Exactly solvable pieces for the spin-5/2 Heisenberg model on the three-dimensional Lieb lattice

Spins 5/2 sit on the infinite three-dimensional Lieb lattice (a simple cubic lattice with an extra site on every bond). Its 3D cell has four sites (A, B1 to B3), and B1(0,1,0) is B1 shifted by (0,1,0) cells. Each cell's six bonds are equivalent, with J = 1: A–B1, A–B1(0,1,0), A–B2, A–B2(0,0,1), A–B3, A–B3(−1,0,0).
H = Σ J Sᵢ·Sⱼ counts each bond once, with ħ = 1. Bound the ground-state energy per site, e.

Decimal bounds are rounded outwards (lower ones down, upper ones up). Gaps and percentages come from the printed numbers.

Let c be the mean of ⟨S·S⟩ over the bonds. There are 3/2 bonds per site, so e = (3/2)c. An operator inequality on a small piece, averaged over its symmetry copies, constrains c in any state. Minimizing e under such constraints gives a lower bound. A piece's sites are numbered as listed, and a sum of spins shares its letter with its quantum number.

Single bonds allow −35/4 ≤ c ≤ 25/4, so e ≥ −105/8, with the optimum c = −35/4.

Stars.
(a) On the six-arm star {A, B1, B2, B3, B1(0,1,0), B2(0,0,1), B3(−1,0,0)}, K = S₂+…+S₇ and T = S₁+K give S₁·K = (1/2)T(T+1) − (1/2)K(K+1) − 35/8, with minimum −40 at (K, T) = (15, 25/2) (next −75/2 at (14, 23/2), then −35 at (13, 21/2)). Its six bonds give 6c ≥ −40, which the last optimum's −105/2 violates.
By (a), e = (1/4)(6c) ≥ −10, now at c = −20/3.

Trial states give upper bounds.
Put B1, B2 and B3 down and A up in every cell. Then 6 of 6 bonds are antiparallel, so c = −25/4 and e ≤ −75/8 = −9.375.
On each antiparallel bond, with i up and j down, now apply exp(−2iθ SˣᵢSʸⱼ), and write s = sin θ, u = cos θ. These gates commute, and a partner of spin S shortens a site's mean spin by u^(2S). Summing 2S over a site's partners gives m = 30 (A) and 10 (B1, B2, B3). With g = uᵐ⁻¹, a gated bond's ⟨S·S⟩ is multiplied by gᵢgⱼ + s(gᵢ + gⱼ):
  c = −(25/4)u³⁸ − (25/4)su⁹ − (25/4)su²⁹
At s = 0.05, c ≈ −6.5701 and e ≤ −9.8551.

Each row keeps the pieces above it, except in the last column. Gaps run from the exact fractions above to the −9.8551 of the gated state, relative to its magnitude.
pieces added | inequalities kept for these pieces (the strongest for each left side) | e ≥ | gap | e ≥ from these and single bonds
single bonds | 2 | −13.1250 | 33% | −13.1250
stars | 1 | −10.0000 | 1.5% | −10.0000

So −10.0000 ≤ e ≤ −9.8551.